Exactly solvable pieces for the spin-1 Heisenberg model on a bond-depleted body-centred cubic lattice, J = (1, 1)

Spins 1 sit on an infinite body-centred cubic lattice with 1/2 of its bonds removed. Its 3D cell has four sites (A1, A2, B1, B2), and B1(1,1,1) is B1 shifted by (1,1,1) cells. Each cell's eight bonds form two symmetry classes:
class 1, J₁ = 1: A1–B1, A1–B1(1,1,1), A2–B2, A2–B2(0,−1,0) (making chains)
class 2, J₂ = 1: A1–A2, A1–A2(0,1,0), A1–A2(0,0,−1), A1–A2(1,1,0) (making a connected net)
H = Σ J Sᵢ·Sⱼ counts each bond once, with ħ = 1. Bound the ground-state energy per site, e.

Decimal bounds are rounded outwards (lower ones down, upper ones up). Gaps and percentages come from the printed numbers.

Let cₖ be the mean of ⟨S·S⟩ over class k. The classes have 1 and 1 bonds per site, so e = c₁ + c₂. An operator inequality on a small piece, averaged over its symmetry copies, constrains c₁ and c₂ in any state. Minimizing e under such constraints gives a lower bound. A piece's sites are numbered as listed, and a sum of spins shares its letter with its quantum number.

Single bonds allow −2 ≤ c₁, c₂ ≤ 1, so e ≥ −4, with the optimum c = (−2, −2).

Stars.
(a) On the four-arm star {A1, A2, B1, A2(0,1,0), B1(1,1,1)}, K = S₂+S₃+S₄+S₅ and T = S₁+K give S₁·K = (1/2)T(T+1) − (1/2)K(K+1) − 1, with minimum −5 at (K, T) = (4, 3) (next −4 at (3, 2), then −3 at (2, 1)). Its bonds 1–3, 1–5 (class 1) and 1–2, 1–4 (class 2) give 2c₁ + 2c₂ ≥ −5, which the last optimum's −8 violates.
By (a), e = (1/2)(2c₁ + 2c₂) ≥ −5/2, now at c = (−3/2, −1).

Complete multipartite pieces.
(b) On the square {A1, B2, A2, A2(0,1,0)} (opposite corners first), K = S₁+S₂, L = S₃+S₄ and T = K+L give K·L = (1/2)T(T+1) − (1/2)L(L+1) − (1/2)K(K+1), with minimum −6 at (K, L, T) = (2, 2, 0) (next −5 at (2, 2, 1)). Its bonds 2–3, 2–4 (class 1) and 1–3, 1–4 (class 2) give 2c₁ + 2c₂ ≥ −6, which the last optimum's −5 satisfies.
They gain nothing, as c = (−3/2, −1) still satisfies the one inequality kept for these pieces.

Trial states give upper bounds.
Put A2 and B1 down and A1 and B2 up in every cell. Then 4 of 4 and 4 of 4 bonds are antiparallel, so c = (−1, −1) and e ≤ −2.
On each antiparallel bond, with i up and j down, now apply exp(−2iθ SˣᵢSʸⱼ), and write s = sin θ, u = cos θ. These gates commute, and a partner of spin S shortens a site's mean spin by u^(2S). Summing 2S over a site's partners gives m = 12 (A1, A2) and 4 (B1, B2). With g = uᵐ⁻¹, a gated bond's ⟨S·S⟩ is multiplied by gᵢgⱼ + s(gᵢ + gⱼ):
  c₁ = −u¹⁴ − su³ − su¹¹
  c₂ = −u²² − 2su¹¹
At s = 0.1, c ≈ (−1.12519, −1.08458) and e ≤ −2.2097.

Each row keeps the pieces above it, except in the last column. Gaps run from the exact fractions above to the −2.2097 of the gated state, relative to its magnitude.
pieces added | inequalities kept for these pieces (the strongest for each left side) | e ≥ | gap | e ≥ from these and single bonds
single bonds | 4 | −4.0000 | 81% | −4.0000
stars | 6 | −2.5000 | 13% | −2.5000
complete multipartite pieces | 1 | −2.5000 | 13% | −3.0000
The last column also rests on:
  for complete multipartite pieces, e = (1/2)(2c₁ + 2c₂) ≥ −3
Of the inequalities kept in all rows together, five aren't printed above, as no bound in the table needs them.

So −2.5000 ≤ e ≤ −2.2097. With e ≤ −2.2097, the inequalities above force c₁ ≤ −0.209; c₂ ≤ −0.209.